The sixth light-hole miniband of a GaAs/AlGaAs superlattice with ten layers in 63 nm

At zero in-plane momentum, a light hole's envelope u(z) has H = −(d/dz) p (d/dz) + V, with p = (38.1/m) meV nm² for a relative mass m. These model layers repeat without end:

layer | material | d (nm) | V (meV) | m
1 | Al0.2Ga0.8As | 1.5 | 100 | 0.11
2 | GaAs | 10 | 0 | 0.09
3 | Al0.2Ga0.8As | 3.5 | 100 | 0.11
4 | GaAs | 8 | 0 | 0.09
5 | Al0.2Ga0.8As | 4 | 100 | 0.11
6 | GaAs | 12 | 0 | 0.09
7 | Al0.2Ga0.8As | 2 | 100 | 0.11
8 | GaAs | 8 | 0 | 0.09
9 | Al0.2Ga0.8As | 2 | 100 | 0.11
10 | GaAs | 12 | 0 | 0.09

Enclose miniband 6 for all Bloch vectors, in meV.

All bounds are rounded outwards (lower ones down, upper ones up). Widths, gaps and percentages come from the printed bounds.

A free (Neumann) cut lets u jump, so it can only lower the levels. A hard (Dirichlet) one forces u = 0, and can only raise them. Neither leaves any dependence on the Bloch vector. Cutting all ten interfaces leaves boxes with levels V + p(jπ/d)², from j = 0 if free and j = 1 if hard. Here p ≈ 346.36, 423.3, 346.36, 423.3, 346.36, 423.3, 346.36, 423.3, 346.36, 423.3 and pπ²/d² ≈ 1519, 41.78, 279.1, 65.28, 213.7, 29.01, 854.6, 65.28, 854.6, 29.01. Rounded outwards, the free levels start 0, 0, 0, 0, 0, 29, 29 and the hard ones 30, 30, 42, 66, 66, 117, 117.

Cutting through the middles of layers 1, 3, 5, 7 and 9 leaves five wells.

between layers | lowest free levels ≥ | lowest hard levels ≤
1 and 3 | 12.7, 58.6 | 26.6, 106.7
3 and 5 | 21.1, 80.9 | 31.9, 127.6
5 and 7 | 11.3, 47.7 | 18.8, 75.3, 169.6
7 and 9 | 15.5, 76.3 | 40.0, 161.0
9 and 1 | 8.9, 42.9, 112.3 | 21.4, 85.7

Sorted, these put miniband 6 in [42.9, 75.3] and miniband 7 above 47.7, which doesn't separate them.

Each level is certified by a count. A layer's solution with end values u and w gives ⟨H − E⟩ = a(u² + w²) − 2buw, where q = √(|E − V|/p), a = pq cot qd and b = pq/sin qd (hyperbolic if E < V). Adding these forms gives an exact Schur complement, a cyclic matrix in which neighbouring interfaces couple by −b (the last by +b if u is antiperiodic). So the levels below E number Σ ⌊qd/π⌋, over layers with E > V, plus that matrix's negative pivots (Wittrick–Williams).

By Floquet theory the bottom of miniband 6 is the sixth antiperiodic level. At E = 53.5, with p and q unrounded in the later columns:

layer | E − V | q | qd | a | b
1 | −46.5 | 0.3664 | 0.550 | 253.70 | 219.68
2 | 53.5 | 0.3555 | 3.555 | 343.08 | −374.64
3 | −46.5 | 0.3664 | 1.282 | 148.06 | 76.27
4 | 53.5 | 0.3555 | 2.844 | −490.64 | 513.20
5 | −46.5 | 0.3664 | 1.466 | 141.21 | 61.92
6 | 53.5 | 0.3555 | 4.266 | 72.03 | −166.85
7 | −46.5 | 0.3664 | 0.733 | 203.13 | 158.60
8 | 53.5 | 0.3555 | 2.844 | −490.64 | 513.20
9 | −46.5 | 0.3664 | 0.733 | 203.13 | 158.60
10 | 53.5 | 0.3555 | 4.266 | 72.03 | −166.85

From the interface before layer 1, the diagonal is 325.73, 596.78, 491.14, −342.58, −349.43, 213.24, 275.16, −287.51, −287.51, 275.16 and the corner entry −166.85. These rounded entries have pivots 326, 449, 178, −375, 353, 202, 138, −470, 272, 2.6, of the same signs as the exact ones, so the count is 3 + 2 = 5 and the bottom is above 53.5.

The top of miniband 6 is the sixth periodic level. At E = 54.7:

layer | E − V | q | qd | a | b
1 | −45.3 | 0.3616 | 0.542 | 253.13 | 219.96
2 | 54.7 | 0.3595 | 3.595 | 312.60 | −347.67
3 | −45.3 | 0.3616 | 1.266 | 146.91 | 76.76
4 | 54.7 | 0.3595 | 2.876 | −558.74 | 579.09
5 | −45.3 | 0.3616 | 1.447 | 139.95 | 62.42
6 | 54.7 | 0.3595 | 4.314 | 64.13 | −165.13
7 | −45.3 | 0.3616 | 0.723 | 202.38 | 158.96
8 | 54.7 | 0.3595 | 2.876 | −558.74 | 579.09
9 | −45.3 | 0.3616 | 0.723 | 202.38 | 158.96
10 | 54.7 | 0.3595 | 4.314 | 64.13 | −165.13

From the interface before layer 1, the diagonal is 317.26, 565.73, 459.51, −411.83, −418.79, 204.08, 266.51, −356.36, −356.36, 266.51 and the corner entry 165.13. These rounded entries have pivots 317, 413, 167, −447, 331, 192, 125, −559, 244, −1.7, of the same signs as the exact ones, so the count is 3 + 3 = 6 and the top is below 54.7.

Bisecting on the same count gives the levels for each choice of cut:

cut at | bottom ≥ | top ≤ | excess over the last row's width | time
every interface | 29 | 117 | 8281% | –
every barrier | 42.9 | 75.3 | 2986% | 1.2 s
middle of layer 1 only | 50.12 | 58.08 | 658% | 0.1 s on average
middle of layer 2 only | 28.5 | 60.2 | 2919% | –
middle of layer 3 only | 52.85 | 55.09 | 113% | –
middle of layer 4 only | 28.5 | 60.4 | 2938% | –
middle of layer 5 only | 52.65 | 54.94 | 118% | –
middle of layer 6 only | 29.1 | 58.6 | 2710% | –
middle of layer 7 only | 51.37 | 57.40 | 474% | –
middle of layer 8 only | 28.5 | 55.8 | 2500% | –
middle of layer 9 only | 49.7 | 60.5 | 929% | –
middle of layer 10 only | 28.9 | 54.9 | 2376% | –
no cut | 53.59 | 54.64 | – | 0.1 s

The free cut in layer 9 loses about 3.9 at the bottom. Adding γu² just after it and subtracting γu² just before it changes nothing in the uncut crystal, but makes the bound 52.21 at γ = 42, 53.59 at γ = 84 and 46.93 at γ = 170 meV nm. These γ are chosen from the uncut crystal's edge state, as about half, once and twice its p(du/dz)/u ≈ 83.6 there.

With no cut, the bottom is also at most 53.60 and the top at least 54.63, so the width lies in [1.03, 1.05]. Miniband 5 ends in [28.53, 28.54], so the gap below lies in [25.05, 25.07]. Miniband 7 starts in [60.43, 60.44], so the gap above lies in [5.79, 5.81].